A particle in a floor plan of ten rectangles

· · A ·
B C D E
F G H ·
I J · ·

The columns are 1, 2, 1 and 2 wide, and the rows, from the top, 1, 2, 1 and 4 high. Bound the lowest eigenvalue λ of the continuum −∇² in the lettered region, with ψ = 0 on its walls. How is the kinetic energy shared between the directions?

Bounds, including the ranges in percent, are rounded outwards (lower ones down, upper ones up). Gaps and those ranges come from the printed bounds.

Enlarging the region lowers λ, so the enclosing 6×8 box gives λ ≥ π²(1/36 + 1/64) ≥ 0.4283. Rounding it into a disc of the same area 29 also lowers it (Faber–Krahn), so λ ≥ 2.4048²π/29 ≥ 0.6264. Along a wall-to-wall chord of length ℓ, the kinetic energy is at least π²/ℓ² per unit probability. Summed over the axis-parallel chords through a point, 1/ℓ² is 1/49 + 1/36 = 85/1764 in B and C; 1/49 + 1/16 = 65/784 in F and G; 1/36 + 1/16 = 13/144 in D; 1/16 + 1/16 = 1/8 in H; 1/49 + 1/9 = 58/441 in I and J; 1/36 + 1/4 = 5/18 in E; and no less in A. So λ ≥ 85π²/1764 ≥ 0.4755.

The inscribed 3×7 rectangle BCFGIJ gives λ ≤ 58π²/441 ≤ 1.299. A better trial state mixes the normalized ground states of three rectangles, each extended by zero: u₁ on BCFGIJ (3×7, level 1.299), u₂ on BCDFGH (4×3, level 1.714) and u₃ on BCDE (6×2, level 2.742). Where they overlap, (∫uᵢuⱼ, ∫∇uᵢ·∇uⱼ) is (0.443, 0.363) for u₁u₂; (0.173, 0.0827) for u₁u₃; (0.656, 0.900) for u₂u₃. These are rounded to the safe side, and ψ = 10u₁ + 4u₂ + u₃ has ∫ψ² ≥ 161.148 and ∫|∇ψ|² ≤ 197.96, so λ ≤ 1.229.

Hersch's method gives each shared edge its own number p, and adds p∫ψ² over that edge to the energy on one side and −p∫ψ² on the other, which changes nothing in total. Each rectangle then separates into intervals with these Robin coefficients at their ends (∞ at walls), and λ is at least the lowest rectangle's level. The table gives each interval's two coefficients and its ground state, with rounded constants and coordinates measured within the rectangle, and adds up the exact levels, each rounded down.

rectangle | x ends: ground state | y ends: ground state | level ≥
A | (∞, ∞): sin(πx) | (−2.98, ∞): sinh(2.96(1−y)) | 9.869 − 8.787 = 1.082
B | (∞, −0.77): sin(0.812x) | (−0.21, ∞): sin(0.623(2−y)) | 0.659 + 0.387 = 1.046
C | (0.77, 0.39): cos(0.682x − 0.85) | (−0.03, ∞): sin(0.766(2−y)) | 0.465 + 0.586 = 1.051
D | (−0.39, 1.21): sin(0.522(1−x) + 0.41) | (0.45, 2.98): sin(0.879(2−y) + 0.29) | 0.272 + 0.772 = 1.044
E | (−1.21, ∞): sinh(1.19(2−x)) | (∞, ∞): sin(πy/2) | −1.415 + 2.467 = 1.052
F | (∞, −0.75): sin(0.845x) | (0.13, 0.21): cos(0.574y − 0.22) | 0.713 + 0.329 = 1.042
G | (0.75, 1.14): cos(0.835x − 0.73) | (0.35, 0.03): cos(0.588y − 0.54) | 0.697 + 0.345 = 1.042
H | (−1.14, ∞): sinh(0.657(1−x)) | (∞, −0.45): sin(1.22y) | −0.432 + 1.479 = 1.047
I | (∞, −0.65): sin(0.990x) | (∞, −0.13): sin(0.286y) | 0.979 + 0.081 = 1.060
J | (0.65, ∞): sin(1.06(2−x)) | (∞, −0.35): sinh(0.285y) | 1.124 − 0.082 = 1.042

Hence λ ≥ 1.042, set by F, G and J. Subdividing tightens this. Each row below uses the optimal p on its grid for the lower bound, and Rayleigh–Ritz with piecewise biquadratic functions for the upper one. Graded parts grow as 1:3:5:… from both ends.

parts per side | numbers p | functions | lower | upper | gap/upper | time
1 | 12 | 25 | 1.047 | 1.126 | 7.0% | 6 ms
2 equal | 64 | 129 | 1.075 | 1.116 | 3.7% | 10 ms
4 equal | 288 | 577 | 1.093 | 1.113 | 1.8% | 30 ms
8 equal | 1216 | 2433 | 1.1026 | 1.1110 | 0.76% | 80 ms
8 graded | 1216 | 2433 | 1.1060 | 1.1103 | 0.39% | 0.1 s
16 graded | 4992 | 9985 | 1.1088 | 1.1101 | 0.12% | 0.5 s

The certificate's 1.042 closes 86% of the gap between Faber–Krahn's 0.6264 and the upper bound 1.1101.

Let T be the ground state's kinetic energy along the x axis. Multiplying that term by t is the same as dividing lengths along the axis by √t, and the new level is at most 1.1101 + (t − 1)T.

t | lower | upper | hence
0.25 | 0.45717 | 0.45751 | T ≤ 0.871
0.64 | 0.8175 | 0.8188 | T ≤ 0.813
0.81 | 0.9600 | 0.9616 | T ≤ 0.790
1.21 | 1.2582 | 1.2609 | T ≥ 0.705
1.44 | 1.4081 | 1.4113 | T ≥ 0.677
4 | 2.5895 | 2.5958 | T ≥ 0.493

With 1.1088 ≤ λ ≤ 1.1101, T is 63% to 72% of λ along x (the best trial state has 67.6%).